Weighted clusters for a Kitaev–Heisenberg-type model on a three-coordinated hexagonal net, K = (−1, −1, −1), J = 0.1

Spins 1/2 with Pauli matrices σ = (X, Y, Z) sit on an infinite three-coordinated hexagonal net. Its 3D cell has twelve sites (A1 to A12), and A12(0,0,1) is A12 shifted by (0,0,1) cells. Each cell's 18 bonds form three symmetry classes:
class 1, K₁ = −1: x-bonds A1–A2, A5–A7, A10–A11; y-bonds A3–A6, A4–A8, A9–A12 (making dimers)
class 2, K₂ = −1: z-bonds A1–A6, A2–A3, A4–A5, A7–A8, A9–A10, A11–A12 (making dimers)
class 3, K₃ = −1: x-bonds A3–A4, A6–A9, A8–A12(0,0,1); y-bonds A1–A10(1,1,0), A2–A5(1,0,0), A7–A11(0,1,1) (making dimers)
H = Σ K σᵞᵢσᵞⱼ + J Σ σᵢ·σⱼ counts each bond once, with J = 0.1. Here γ is the bond's own axis. Bound the ground-state energy per site, e.

Bounds are rounded outwards (lower ones down, upper ones up), and a tiny safety margin can shift even round values. Unless stated otherwise, gaps and percentages come from the printed numbers.

Let k₁, k₂, k₃ be the means of ⟨σᵞσᵞ⟩ over each class and c₁, c₂, c₃ those of ⟨σ·σ⟩ over each class. Then e = −0.5 k₁ − 0.5 k₂ − 0.5 k₃ + 0.05 c₁ + 0.05 c₂ + 0.05 c₃. A symmetry that permutes the bonds' axes permutes X, Y and Z with them, by a rotation that includes time reversal if the permutation is odd. One bond is diagonal in Bell states, with levels 0.7, 1.1, −0.9, −0.9. Term by term, e ≥ −(3/2) × 0.9 = −1.3500.

Any state bounds e from above. These repeat a unit along the given cell vectors, perhaps with commuting or disjoint gates on top, so that interval arithmetic can evaluate them on the infinite lattice.
optimized unit | repeated by | e ≤
twelve unentangled spins | (1,0,0) (0,1,0) (0,0,1) | −0.55 + 10⁻⁶
twelve spins with 18 commuting gates exp(−iθSᶻSᶻ), one a bond, in local axes | (1,0,0) (0,1,0) (0,0,1) | −0.6966
two 12-site clusters | (1,0,0) (0,1,0) (0,0,2) | −0.6904
one 12-site cluster joined by three 4-site gates | (1,0,0) (0,1,0) (0,0,1) | −0.7218

For Anderson's cluster bound, spread one cell's total couplings, −6 for k₁, −6 for k₂, −6 for k₃, 0.6 for c₁, 0.6 for c₂ and 0.6 for c₃, over the matching terms in a cluster, to make an operator W. Averaged over its symmetry copies, ⟨W⟩ = 12e in the ground state, so e ≥ λ/12 for its lowest eigenvalue λ. The weights can be tuned, and other terms added with weights that cancel over equivalent places, since neither changes that average. These are five of 36 clusters tried with tuned weights, each the best trade-off of bound and simplicity in its size range, except III, picked as a weaker contrast:
I, a class-2 bond with its four neighbours: A1, A6, A2, A3, A9, A10(1,1,0)
II, A1 with its three neighbours and four further sites: A1, A2, A6, A10(1,1,0), A3, A11(1,1,0), A5(1,0,0), A9(1,1,0)
III, a square with its four neighbours: A1, A2, A3, A6, A4, A9, A5(1,0,0), A10(1,1,0)
IV, A1 with its three neighbours and seven further sites: A1, A2, A6, A10(1,1,0), A3, A11(1,1,0), A5(1,0,0), A9(1,1,0), A9, A12(1,1,0), A7(1,0,−1)
V, a square with its four neighbours and four further sites: A1, A2, A3, A6, A4, A9, A5(1,0,0), A10(1,1,0), A5, A10, A4(1,0,0), A9(1,1,0)

The table has certified lower bounds on e, with the number of free weights in brackets. The gap is from a row's best bound to the best trial state's energy, relative to that energy's magnitude, 0.7218.
cluster | sites | bonds by class | equal weights | tuned weights | added pair terms | added four-site terms | gap | seconds
I | 6 | 2+2+2 | −0.8513 | −0.7955 (2) | −0.7925 (4) | −0.7899 (7) | 9.4% | 0.3
II | 8 | 3+3+2 | −0.8220 | −0.7794 (10) | −0.7757 (46) | not run | 7.5% | 0.9
III | 8 | 2+2+4 | −0.7884 | none free | none free | none free | 9.2% | 0.1
IV | 11 | 4+4+4 | −0.8039 | −0.7626 (18) | −0.7580 (106) | not run | 5.0% | 31
V | 12 | 2+6+4 | −0.8706 | −0.7744 (2) | −0.7733 (7) | not run | 7.1% | 4
On IV, tuned weights close 50% of the gap from −0.8039 and added pair terms 5.6%. The 11 sites of IV beat the 12 of V by 0.0153.

Number the sites of V from 1 to 12. Each row's terms share its weight evenly.
for | terms | equal weight | mean in a ground state of that W | tuned weight
k₁ | 1–2, 3–4 | −6 | 0.801 | −6
k₂ | 1–4, 2–3 | −2 | 0.239 | −5.4
k₂ | 5–9, 6–10, 7–11, 8–12 | −4 | 0.874 | −0.6
k₃ | 1–8, 2–7, 3–5, 4–6 | −6 | 0.439 | −6
c₁ | 1–2, 3–4 | 0.6 | 0.674 | 0.6
c₂ | 1–4, 2–3 | 0.2 | 0.233 | 0.6
c₂ | 5–9, 6–10, 7–11, 8–12 | 0.4 | 0.754 | 0
c₃ | 1–8, 2–7, 3–5, 4–6 | 0.6 | 0.364 | 0.6
Equal weights let k₂ be 0.239 on 1–4 but 0.874 on the equivalent 5–9. Tuning gives these two terms the weights −2.7 and −0.15, and both means become 0.571 in a mixture of the tuned W's lowest states. With these rounded weights, interval Cholesky factorization proves W ≥ −9.2936, so e ≥ −0.7745. The table's −0.7744 comes from a separate certificate, with the weights tuned to seven decimals.

That optimum still tells apart operators that the lattice makes equivalent. Added terms equalize the sets (a) and (b) in turn, each the best of up to four tried, using three of the five further free weights.
set | added terms | mean just before its turn | weight
(a) | X₁X₄, X₂X₃, Y₁Y₄, Y₂Y₃ | −0.058 | 0.071
(a) | X₅X₉, X₆X₁₀, Y₇Y₁₁, Y₈Y₁₂ | −0.249 | −0.109
(a) | X₇X₁₁, X₈X₁₂, Y₅Y₉, Y₆Y₁₀ | 0.134 | 0.038
(b) | X₁X₆, X₂X₅, Y₃Y₇, Y₄Y₈ | −0.092 | −0.286
(b) | X₃X₉, X₄X₁₀, Y₁Y₁₂, Y₂Y₁₁ | −0.047 | 0.286
The eight earlier weights are now −6, −5.433, −0.567, −6, 0.6, 0.653, −0.053, 0.6. With this rounding, W ≥ −9.2797, so e ≥ −0.7734, a gain of 0.0011. With unrounded weights, the two steps bring 51% and 49% of the gain. The table's −0.7733 comes from a separate certificate, with all seven free weights tuned to seven decimals.

The best lower bound is the table's entry for IV with added pair terms, whose certificate isn't printed. So −0.7580 ≤ e ≤ −0.7218, which is 0.1718 to 0.2080 below the unentangled state's −0.55. Diagonalizing 12 sites with periods (1,0,0) (0,1,0) (0,0,1) gives an uncertified −0.7648, which the lower bound rules out for the infinite lattice.
uncertified mean | optimum of cluster IV | best trial state | difference × coefficient in e
k₁ | 0.5656 | 0.5267 | 0.0195
k₂ | 0.5841 | 0.6984 | −0.0572
k₃ | 0.4990 | 0.3140 | 0.0925
c₁ | 0.4394 | 0.2050 | −0.0117
c₂ | 0.5114 | 0.6594 | 0.0074
c₃ | 0.3766 | 0.0888 | −0.0144
The last column adds up to 0.0361, which differs from cluster IV's gap of 0.0362 owing to rounding.

Retuning cluster IV, without added terms, at other values of J gives these bounds, beside some of its uncertified means:
J | e ≥ | c₁ | c₂ | c₃
−0.5 | −1.4222 | 0.91 | 0.88 | 0.88
−0.3 | −1.1630 | 0.86 | 0.83 | 0.81
−0.1 | −0.9305 | 0.74 | 0.72 | 0.66
0.3 | −0.7018 | −0.36 | 0.76 | −0.38
0.5 | −0.7501 | −1.00 | 1.00 | −1.00
0.9 | −1.3578 | −1.65 | −1.50 | −1.38
Used as a trial state at another J, the original ground state has energy e + (0.5 c₁ + 0.5 c₂ + 0.5 c₃)(J − 0.1), which can't be below that row's bound. Since e ≤ −0.7218, J = 0.3 gives 0.5 c₁ + 0.5 c₂ + 0.5 c₃ ≥ (−0.7018 + 0.7218)/0.2 ≥ 0.100 and J = −0.1 gives 0.5 c₁ + 0.5 c₂ + 0.5 c₃ ≤ (−0.9305 + 0.7218)/(−0.2) ≤ 1.044.